The vorticity at which a superconducting ring nucleates in a uniform field

The linearized Ginzburg–Landau operator H = (−i∇ − A)² acts on the continuum ring 1/2 < r < 1, with ∂ψ/∂r = 0 at r = 1/2 and ∂ψ/∂r = 0 at r = 1. The field is B = 6, in the hole too, plus a line of 0.5 flux quanta at the centre, so A_φ = 0.5/r + 3r. Which angular factor e^(imφ) has the lowest level E, and what is E?

Bounds are rounded outwards (lower ones down, upper ones up). Gaps come from the printed numbers.

The enclosed flux is Φ = 0.5 + 3r² quanta, and sector m has the potential (m − Φ)²/r². Since 1.25 ≤ Φ ≤ 3.5, any m < 1 or m > 4 has a higher potential everywhere than the nearer of those two, and can't be lowest. Put r = 1/2 + ½x and call the radial function f(x). For f > 0 obeying the boundary conditions, a sector's lowest level lies within the range of Hf/f (Barta). When its numerator and denominator are expanded in x^j(1 − x)^(n − j), with n the larger degree, Hf/f is a weighted mean of the ratios of their coefficients. Numerical solutions suggest separating the sectors at 1.5.

m = 2: Hf = [−(16 + 32x + 16x²)f″ − (16 + 16x)f′ + (9 − 36x + 18x² + 36x³ + 9x⁴)f]/(4 + 8x + 4x²), with f′(1) = 0 and f′(0) = 0.
  f = 5 + x² − 2x³ + x⁴, f′ = 2x − 6x² + 4x³,
  Hf/f = (13 − 84x + 323x² − 34x³ − 112x⁴ − 36x⁵ − 45x⁶ + 18x⁷ + 9x⁸)/(20 + 40x + 24x² − 8x⁴ + 4x⁶).
The ratios are 13/20 ≈ 0.65, 20/200 ≈ 0.10, 99/864 ≈ 0.11, 868/2104 ≈ 0.41, 2533/3152 ≈ 0.80, 3424/2968 ≈ 1.15, 2280/1716 ≈ 1.33, 656/560 ≈ 1.17, 52/80 ≈ 0.65, all below 1.5.

m = 1: Hf = [−(16 + 32x + 16x²)f″ − (16 + 16x)f′ + (1 + 12x + 42x² + 36x³ + 9x⁴)f]/(4 + 8x + 4x²).
  f = 7 − 3x² + 2x³, f′ = −6x + 6x²,
  Hf/f = (103 + 180x + 3x² − 70x³ − 39x⁴ − 24x⁵ + 45x⁶ + 18x⁷)/(28 + 56x + 16x² − 16x³ + 4x⁴ + 8x⁵).
The ratios are 103/28 ≈ 3.68, 901/252 ≈ 3.58, 3246/940 ≈ 3.45, 6250/1884 ≈ 3.32, 6916/2200 ≈ 3.14, 4332/1512 ≈ 2.87, 1416/576 ≈ 2.46, 216/96 ≈ 2.25, all above 1.5.

m = 3: Hf = [−(16 + 32x + 16x²)f″ − (16 + 16x)f′ + (49 − 84x − 6x² + 36x³ + 9x⁴)f]/(4 + 8x + 4x²).
  f = 5 + 6x² − 9x³ + 5x⁴ − x⁵, f′ = 12x − 27x² + 20x³ − 5x⁴,
  Hf/f = (53 − 132x + 1080x² − 1389x³ + 450x⁴ + 201x⁵ − 216x⁶ + 105x⁷ + 9x⁸ − 9x⁹)/(20 + 40x + 44x² + 12x³ − 28x⁴ + 12x⁶ − 4x⁷).
The ratios are 53/20 ≈ 2.65, 345/220 ≈ 1.57, 1932/1084 ≈ 1.78, 6927/3120 ≈ 2.22, 14082/5728 ≈ 2.46, 16854/6900 ≈ 2.44, 12168/5432 ≈ 2.24, 5220/2696 ≈ 1.94, 1272/768 ≈ 1.66, 152/96 ≈ 1.58, all above 1.5.

m = 4: Hf = [−(16 + 32x + 16x²)f″ − (16 + 16x)f′ + (121 − 132x − 30x² + 36x³ + 9x⁴)f]/(4 + 8x + 4x²).
  f = 3 + 6x² − 4x³, f′ = 12x − 12x²,
  Hf/f = (171 − 588x + 1212x² − 592x³ + 375x⁴ + 336x⁵ − 90x⁶ − 36x⁷)/(12 + 24x + 36x² + 32x³ − 8x⁴ − 16x⁵).
The ratios are 171/12 ≈ 14.25, 609/108 ≈ 5.64, 1275/432 ≈ 2.95, 2633/992 ≈ 2.65, 4352/1380 ≈ 3.15, 4800/1124 ≈ 4.27, 3068/480 ≈ 6.39, 788/80 ≈ 9.85, all above 1.5.

So the ground state has m = 2. Polynomials fitted to flatten Hf/f about the numerical energies, checked exactly, for it and for m = 3, which lies about 1.22 higher:
degree | E ≥ | E ≤ | m = 3 level ≥ | ≤ | E's gap/splitting | seconds
3 | 0.0 | 2.5 | 0.0 | 6.0 | 2.0 | 0.01
4 | 0.50 | 1.10 | 1.2 | 2.9 | 0.49 | 0.01
6 | 0.764 | 0.797 | 1.93 | 2.08 | 0.027 | 0.02
8 | 0.7789 | 0.7809 | 1.9981 | 2.0078 | 0.0016 | 0.03
11 | 0.779890 | 0.779911 | 2.00282 | 2.00295 | 1.7e-5 | 0.04
15 | 0.779900746 | 0.779900783 | 2.00288231 | 2.00288261 | 3.0e-8 | 0.06

The candidate sectors' lowest levels are about 3.013 (m = 1), 0.780 (m = 2), 2.003 (m = 3) and 6.167 (m = 4). The commutator bound H ≥ B would claim 6, which is false here: it omits a boundary term.

The lowest sector as B is scaled, with the flux line fixed:
factor | m | lower | upper
0.3 | 1 | 0.0683 | 0.0684
0.55 | 1 | 0.5097 | 0.5098
0.85 | 2 | 0.5694 | 0.5695
1 | 2 | 0.7799 | 0.7800
1.1 | 2 | 1.0516 | 1.0517